A wire with two sharp bends

A hard-walled strip of width 1 has mitred corners. Its centre line comes from infinity, turns 60° left at A, runs 1, turns 45° right at B, and goes on for ever. Bound the eigenvalues λₙ of −∇² below the continuum's edge π².

Bounds are rounded outwards (lower ones down, upper ones up). Gaps and binding energies come from the printed numbers.

Let the two leads start 1/4 beyond the first and last inner corners. Cut each lead off. A hard wall at the cut raises the levels. A Robin wall with the coefficient κ = √(t − ε), where t is that lead's threshold, can only lower any level that lies below the energy ε. With ε at the edge, finite elements (Lehmann–Goerisch from below, Ritz from above) bracket the count:

lead kept, in widths | Robin levels ≥ | hard levels ≤ | count | time
0 | 9.162, 12.09 | 12.07 | 0 to 1 | 0.2 s
1/2 | 9.390, 10.87 | 10.40 | 0 to 1 | 0.3 s
3/2 | 9.537, 10.24 | 9.773, 11.38 | 1 | 0.4 s

Putting ε at the level gives the lower bound below, and trial tails that decay at the rate κ give the upper one. Binding is the edge minus the upper bound.

n | κ | lower | upper | binding/edge | gap/binding
1 | 0.5019 | 9.61723 | 9.61751 | 2.55% | 0.11%

So exactly one level lies below the edge. By the same method, a lone bend has its lowest level in [9.8208, 9.8210] at 45° and [9.7195, 9.7199] at 60°. So by the upper bounds λ₁ binds 1.68 times as strongly as the sharpest bend alone. The table gives the trial probabilities (uncertified).

n | AB | both ends
1 | 30.8% | 69.2%